Replacing the long-range repulsion in a C₁₂H₁₂ non-Kekulé diradical with one hexagon by a short-range lower bound

The molecule is C₁₂H₁₂, with the SMILES [CH2]C(=C)c1cc([CH2])ccc1C=C. Its 12 carbons, numbered in that order, have one π orbital each, and the 12 bonds are 1–2–3, 4–5–6–7, 8–9–10–11–12, 2–4, 4–10 and 6–8. The Hamiltonian is H = −t Σ hᵢⱼ + U Σ nᵢ↑nᵢ↓ + Σ Vᵢⱼ(nᵢ − 1)(nⱼ − 1), where hᵢⱼ = Σσ (c†ᵢσ cⱼσ + h.c.) hops along a bond. Here t = 2.4 eV and U = 8 eV. The geometry is idealized as flat, with bonds of 1.4 Å, regular rings, radial bonds from the rings and 120° angles in the chains; 1–2–4–5 and 4–10–11–12 are trans. The last sum has each pair of atoms once. At r Å apart, Vᵢⱼ is the screened form U/(2√(1 + 0.6117r²)) rounded to 0.01 eV, which at the shortest distances gives 2.70 eV at 1.40 Å, 1.87 eV at 2.42 Å and 1.66 eV at 2.80 Å.

E₀ is the lowest energy of this finite Pariser–Parr–Pople model with 12 π electrons. How much of the repulsion can a short-range model keep, while staying below it as an operator?

Bounds are rounded outwards (lower ones down, upper ones up), and the uniform repulsion W is rounded down. Errors come from the printed numbers.

Up to one-body terms the repulsion is ½Σᵢⱼ Vᵢⱼnᵢnⱼ, with Vᵢᵢ = U. Some of its rows are:
atom 1: 8.00, 2.70, 1.87, 1.87, 1.31, 1.02, 0.82, 0.98, 1.16, 1.66, 1.87, 1.31
atom 2: 2.70, 8.00, 2.70, 2.70, 1.87, 1.31, 1.02, 1.16, 1.31, 1.87, 1.66, 1.16
atom 3: 1.87, 2.70, 8.00, 1.87, 1.66, 1.16, 0.98, 0.98, 1.02, 1.31, 1.16, 0.89
atom 4: 1.87, 2.70, 1.87, 8.00, 2.70, 1.87, 1.31, 1.66, 1.87, 2.70, 1.87, 1.31
atom 5: 1.31, 1.87, 1.66, 2.70, 8.00, 2.70, 1.87, 1.87, 1.66, 1.87, 1.31, 1.02
atom 6: 1.02, 1.31, 1.16, 1.87, 2.70, 8.00, 2.70, 2.70, 1.87, 1.66, 1.16, 0.98

Put xᵢ = nᵢ − 1, so that Σxᵢ = 0; all eigenvalues below are on such neutral vectors. If V − W is positive semidefinite on them, dropping ½x·(V − W)x can only lower the energy. This is Onsager's argument, and it leaves the repulsion W and a one-body potential. The simpler model's ground state, tried in the full H, also gives an upper bound. A uniform on-site W can be as large as V's least eigenvalue, 4.577 eV, whose charge pattern is (0.08, −0.32, 0.12, 0.51, −0.32, 0.31, −0.07, −0.25, 0.29, −0.47, 0.20, −0.09). With W = 4.57 eV, the dropped term's mean in H's numerical ground state is spread over V's eigenvectors as follows.

eigenvalue v | ⟨x²⟩ along it | ½(v − 4.57)⟨x²⟩
4.577 | 0.6069 | 0.002
4.792 | 0.5071 | 0.056
4.818 | 0.4989 | 0.062
5.148 | 0.4497 | 0.130
5.244 | 0.4540 | 0.153
5.718 | 0.2929 | 0.168
6.092 | 0.2384 | 0.181
6.606 | 0.1799 | 0.183
7.160 | 0.1663 | 0.215
9.290 | 0.0795 | 0.188
10.294 | 0.0736 | 0.211

A small semidefinite program then chooses, for each of three ranges, a W that is positive semidefinite on neutral vectors and makes that mean nearly least, and V − W ⪰ 0 is checked exactly after rounding. The longest-ranged W is not shown. The table has each entry where some W isn't 0.

atom or pair | V | W on-site | W up to one bond
1 | 8.00 | 5.86 | 5.73
2 | 8.00 | 4.10 | 5.54
3 | 8.00 | 5.63 | 5.70
4 | 8.00 | 4.40 | 5.29
5 | 8.00 | 4.95 | 5.61
6 | 8.00 | 4.06 | 5.46
7 | 8.00 | 6.06 | 5.91
8 | 8.00 | 5.10 | 5.70
9 | 8.00 | 4.41 | 5.60
10 | 8.00 | 4.48 | 5.20
11 | 8.00 | 4.46 | 5.36
12 | 8.00 | 5.65 | 6.17
1–2 | 2.70 | 0 | 0.58
2–3 | 2.70 | 0 | 0.48
2–4 | 2.70 | 0 | 0.39
4–5 | 2.70 | 0 | 0.46
4–10 | 2.70 | 0 | 0.34
5–6 | 2.70 | 0 | 0.52
6–7 | 2.70 | 0 | 0.56
6–8 | 2.70 | 0 | 0.46
8–9 | 2.70 | 0 | 0.64
9–10 | 2.70 | 0 | 0.38
10–11 | 2.70 | 0 | 0.33
11–12 | 2.70 | 0 | 0.60

Each interacting model's energy is certified by Barta's inequality in Lieb's cone of spin-reflection-positive states, in about 6.2 s. The best determinant found, which breaks spin symmetry with |n↑ − n↓| up to 0.76, gives −20.187 eV, which is 1.891 eV above the last row's upper bound. Errors are measured from that bound, as shares of this correlation energy.

W | largest eigenvalue of V − W | dropped term's mean in H's state | Σ⟨nᵢ↑nᵢ↓⟩ in the simpler model | E₀ ≥ | E₀ ≤ | lower bound's error
none (Hartree) | 10.29 | 9.655 | degenerate | −34.530 | – | 658%
uniform on-site | 5.72 | 1.549 | 1.94 | −23.746 | −21.946 | 88%
on-site | 5.38 | 1.177 | 1.88 | −23.336 | −21.988 | 67%
up to one bond | 3.82 | 0.550 | 1.83 | −22.651 | −22.053 | 30%
up to two bonds | 2.48 | 0.311 | 1.81 | −22.398 | −22.069 | 17%
all of V | 0.00 | 0.000 | 1.77 | −22.079 | −22.078 | –

Cutting V off in the fluctuations x, while keeping the one-body potential, isn't safe. Taking U alone or U and the bonds' Vᵢⱼ as W leaves least eigenvalues of −3.42 and −4.00 eV in V − W, and gives energies of about −18.087 and −21.879 eV, both above E₀.